Bazley's bounds for two particles on a 3-sphere, with van der Waals repulsion

Two spin-½ fermions on the surface of a 3-sphere in ℝ⁴ have H = −½(∇₁² + ∇₂²) + V, with V = 20/r⁶ along the chord r, for unit radius. E is the lowest level of symmetry ³D°, whose states are functions of r times (x₁y₂ − x₂y₁)(z₁ + z₂) + (x₁z₂ − x₂z₁)(y₁ + y₂).

Bounds are rounded outwards (lower ones down, upper ones up). Gaps come from the printed numbers.

Write the state as f(r) times the free state with orbital momenta 1 and 2. On f, H = 11/2 + K + V, and means ⟨…⟩ have the weight r⁴(4 − r²)^(5/2) on [0, 2]. Here Krᵏ = ¼k(k + 10) rᵏ − k(k + 3) rᵏ⁻², so Kr² = −10 + 6r². ⟨Krᵏ⟩ = 0 gives ⟨r²⟩ = 5/3, ⟨r⁴⟩ = 10/3, ⟨r⁶⟩ = 15/2, ⟨r⁸⟩ = 55/3 and ⟨r¹⁰⟩ = 143/3.

K has eigenfunctions f₀ = 1 and f₁ = 1 − (3/5)r², at 0 and 6, and ⟨f₁²⟩ = ⟨1 − (6/5)r² + (9/25)r⁴⟩ = 1 − 2 + 6/5 = 1/5. If P projects on the first n, Schwarz's inequality gives Bazley's V ≥ P(PV⁻¹P)⁻¹P. K plus this smaller operator is an n × n matrix with all other levels untouched, so its levels are lower bounds. V⁻¹ = r⁶/20 needs
⟨f₀|r⁶|f₀⟩ = ⟨r⁶⟩ = 15/2
⟨f₀|r⁶|f₁⟩ = ⟨r⁶ − (3/5)r⁸⟩ = 15/2 − 11 = −7/2
⟨f₁|r⁶|f₁⟩ = ⟨r⁶ − (6/5)r⁸ + (9/25)r¹⁰⟩ = 15/2 − 22 + 429/25 = 133/50.
Normalized, V⁻¹ ≈ [[0.3750, −0.3913], [−0.3913, 0.6650]], which is inverted before rounding.
n = 1 gives the level 20/(15/2) ≈ 2.667 < 6, so E − 11/2 ≥ 2.666.
For n = 2, inverting and adding K gives [[6.9091, 4.0656], [4.0656, 9.8961]], with lowest eigenvalue 8.4026 − √(1.4935² + 4.0656²) ≈ 4.071 < 14, so E − 11/2 ≥ 4.071.

Against the weight's r⁴, ⟨r⁻⁶⟩ diverges, so first-order theory gives no upper bound. Here are the bounds on E − 11/2, with gaps relative to V's shift of this level, about 4.15.
n | lower | below the final upper bound
1 | 2.666 | 36%
2 | 4.071 | 1.9%
4 | 4.111 | 0.93%
8 | 4.14877 | 0.020%
16 | 4.1495876 | 3.7×10⁻⁵%
32 | 4.1495891231 | 1.1×10⁻⁷%
Inner projections and Rayleigh–Ritz on 24 powers of r, odd ones included and the trial ones starting at r (0.26 s), give 4.1495891222 ≤ E − 11/2 ≤ 4.1495891278. Altogether 9.6495891231 ≤ E ≤ 9.6495891278.